Beyond T2 with three-electron density matrices: stibine (SbH₃) with Sb–H1 at 2.1 Å, (8e, 7o)

The model geometry is C3v, with these bond lengths in Å: each Sb–H 1.72. Angle: H1–Sb–H2 91°. From there Sb–H1 is set to 2.1 Å, the pieces moving rigidly. H is the Coulomb Hamiltonian of 8 electrons in the 7 natural orbitals of a ¹A′ CASSCF/def2-SVP (core potential on Sb) solution, with 9 inner orbitals (6 a′, 3 a″) kept full. This finite model is defined by its integrals in double precision, and its lower bounds say nothing about the continuum.

Orbitals (Cs labels; main atomic weights):
1 (a′): on Sb; Sb 5s 83%
2 (a′): σ(Sb–H2, Sb–H3); Sb 5p 57%, H2/H3 1s 42%
3 (a″): σ(Sb–H2, Sb–H3); H2/H3 1s 56%, Sb 5p 43%
4 (a′): σ(Sb–H1); H1 1s 51%, Sb 5p 46%
5 (a′): σ*(Sb–H1); Sb 5p 51%, H1 1s 46%
6 (a″): σ*(Sb–H2, Sb–H3); Sb 5p 55%, H2/H3 1s 43%
7 (a′): σ*(Sb–H2, Sb–H3); H2/H3 1s 47%, Sb 5p 37%

The determinant Φ with occupations |2222000⟩ lies at −240.9387 hartree. E is H's lowest singlet eigenvalue, in millihartree (mEh) from there, and −E will be called the correlation energy. How much of the gap that the two-electron conditions leave do the four three-electron conditions close, and which of them matter?

Energy bounds are rounded outwards (lower ones down, upper ones up). The gaps and percentages that follow come from the printed numbers.

⟨H⟩ is linear in the one- and two-electron density matrices (the moments), so its minimum under conditions that every state obeys is a lower bound, here certified in interval arithmetic. The minimizing moments are called the optimum. With annihilators a, occupations n = a†a and their total N, ⟨B†B⟩ ≥ 0 for any linear combination B of monomials aa (D), a†a† (Q) or a†a (G). For aaa (T1) or a†aa (T2), the three-electron terms cancel in ⟨B†B + BB†⟩ ≥ 0. The moments are spin-invariant, and obey the sum rules ⟨X(N − 8)⟩ = ⟨XS_z⟩ = 0 for X = 1 or a†a.

Full CI (260 ¹A′ functions) gives a state Ψ with the leading weights |2222000⟩ 0.925, |2220200⟩ 0.037, |2112011⟩ 0.014, |2202020⟩ 0.0066, |2202002⟩ 0.0038, |2022002⟩ 0.0036. Ψ proves E ≤ −64.9826 and is numerically exact, so a lower bound's gap to that is its own slack. With two-electron moments alone:
conditions | E ≥ | gap | gap over −E | seconds
DQG | −69.81 | 4.8274 | 7.4% | 0.2
DQG+T1 | −66.499 | 1.5164 | 2.3% | 0.3
DQG+T1+T2 | −65.0193 | 0.0367 | 0.056% | 2.2

T1 and T2 each ask only that a sum of two squares be positive. With three-electron moments as further unknowns, each square can be held positive alone: ⟨B†B⟩ ≥ 0 for B of type aaa (D3) and a†a†a† (Q3), which add up to T1, and a†aa (E3) and a†a†a (F3), which add up to T2. The sum rules, now also with X = a†a†aa, tie the 56 electron triples to the 28 pairs. The unknowns grow from 365 to 3,903, and the new conditions are matrices of these sizes, by spatial symmetry.
operators | a′ | a″
D3, Q3, spin 1/2 | 60 | 52
D3, Q3, spin 3/2 | 15 | 20
E3, F3, spin 1/2 | 185 | 158
E3, F3, spin 3/2 | 75 | 72

Each line below adds some of them to DQG+T1+T2. An eigenvalue is the least value of a condition's mean square over B with coefficients of norm 1, and the last column has those below −10⁻⁵ of the conditions left out, at the optimum found. That optimum is uncertified. Its three-electron moments do not enter ⟨H⟩ and need not be unique, so one violated inequality can sometimes be mended at no cost, even where the whole condition cannot.
added | E ≥ | gap over −E | share of the DQG+T1+T2 gap closed | seconds | eigenvalues
D3 and Q3 | −65.0180 | 0.054% | 3.5% | 55 | E3 −0.00091, F3 −0.00089
E3 | −65.0068 | 0.037% | 34% | 61 | Q3 −0.00042, F3 −0.00059
F3 | −64.9978 | 0.023% | 59% | 64 | D3 −0.00011, E3 −0.00018
E3 and F3 | −64.9860 | 0.0052% | 91% | 73 | –
all four | −64.9857 | 0.0048% | 92% | 90 | –

With D3 and Q3, the optimum violates E3, for example on orbitals 4 [σ(Sb–H1)], 5 [σ*(Sb–H1)] and 7 [σ*(Sb–H2, Sb–H3)]. Take B₁ = a†₅↓a₇↑a₄↑ and B₂ = a†₄↓a₇↑a₅↑.
rounded mean of | Ψ | optimum
B₁†B₁ = n₄↑(1−n₅↓)n₇↑ = n₄↑n₇↑ − n₄↑n₅↓n₇↑ | 0.01515 | 0.01515
B₂†B₂ = (1−n₄↓)n₅↑n₇↑ | 0.00064 | 0.00054
B₁†B₂ = −n₇↑a†₄↑a†₄↓a₅↓a₅↑ | 0.00306 | 0.00304
In the last column the cross term's size exceeds the Cauchy–Schwarz limit √(0.01515×0.00054) = 0.00286. For B = B₁ − 5B₂, ⟨B†B⟩ = 0.01515 + 25×0.00054 − 10×0.00304 = −0.00175, against 0.00055 in Ψ. T2 lets this pass, because the optimum's ⟨BB†⟩ is about 22, which makes up for it. Imposing this 2×2 block alone gains next to nothing.

With E3, the optimum violates F3, for example on orbitals 1 [on Sb], 2, 3 [σ(Sb–H2, Sb–H3)] and 4 [σ(Sb–H1)]. Take B₁ = a†₃↑a†₄↑a₄↓ and B₂ = a†₁↑a†₃↑a₂↓.
rounded mean of | Ψ | optimum
B₁†B₁ = (1−n₃↑)(1−n₄↑)n₄↓ = n₄↓ − n₃↑n₄↓ − n₄↑n₄↓ + n₃↑n₄↑n₄↓ | 0.00003 | 0.00003
B₂†B₂ = (1−n₁↑)n₂↓(1−n₃↑) | 0.00003 | 0.00000
B₁†B₂ = −(1−n₃↑)a†₁↑a†₄↓a₄↑a₂↓ | 0.00001 | 0.00011
In the last column B₂ has a mean square of about zero, which by Cauchy–Schwarz leaves no room for such a cross term. For B = B₁ − B₂, ⟨B†B⟩ = 0.00003 + 0.00000 − 2×0.00011 = −0.00019, against 0.00004 in Ψ. T2 lets this pass, because the optimum's ⟨BB†⟩ is about 0.0080, which makes up for it. Imposing this 2×2 block alone gains next to nothing.

The optima can be compared with Ψ. In this selection, n with no arrow counts both spins, and S is an orbital's spin.
rounded mean of | Ψ | all four | DQG+T1+T2 | DQG
n₁ | 1.995 | 1.995 | 1.995 | 1.989
n₂ | 1.969 | 1.969 | 1.969 | 1.966
n₃ | 1.962 | 1.962 | 1.962 | 1.959
n₄ | 1.920 | 1.920 | 1.920 | 1.918
n₅ | 0.081 | 0.081 | 0.081 | 0.088
n₆ | 0.039 | 0.039 | 0.040 | 0.045
n₇ | 0.033 | 0.033 | 0.033 | 0.034
a†₅↑a†₅↓a₄↓a₄↑ | −0.192 | −0.192 | −0.192 | −0.192
a†₆↑a†₆↓a₃↓a₃↑ | −0.083 | −0.083 | −0.083 | −0.092
a†₇↑a†₇↓a₃↓a₃↑ | −0.062 | −0.062 | −0.062 | −0.074
S₆·S₇ | −0.011 | −0.011 | −0.011 | −0.008
S₂·S₃ | −0.011 | −0.011 | −0.011 | −0.009

So −64.9857 ≤ E ≤ −64.9826. The three-electron conditions divide the gap by about 0.0367/0.0031 = 12, for 41 times the run time.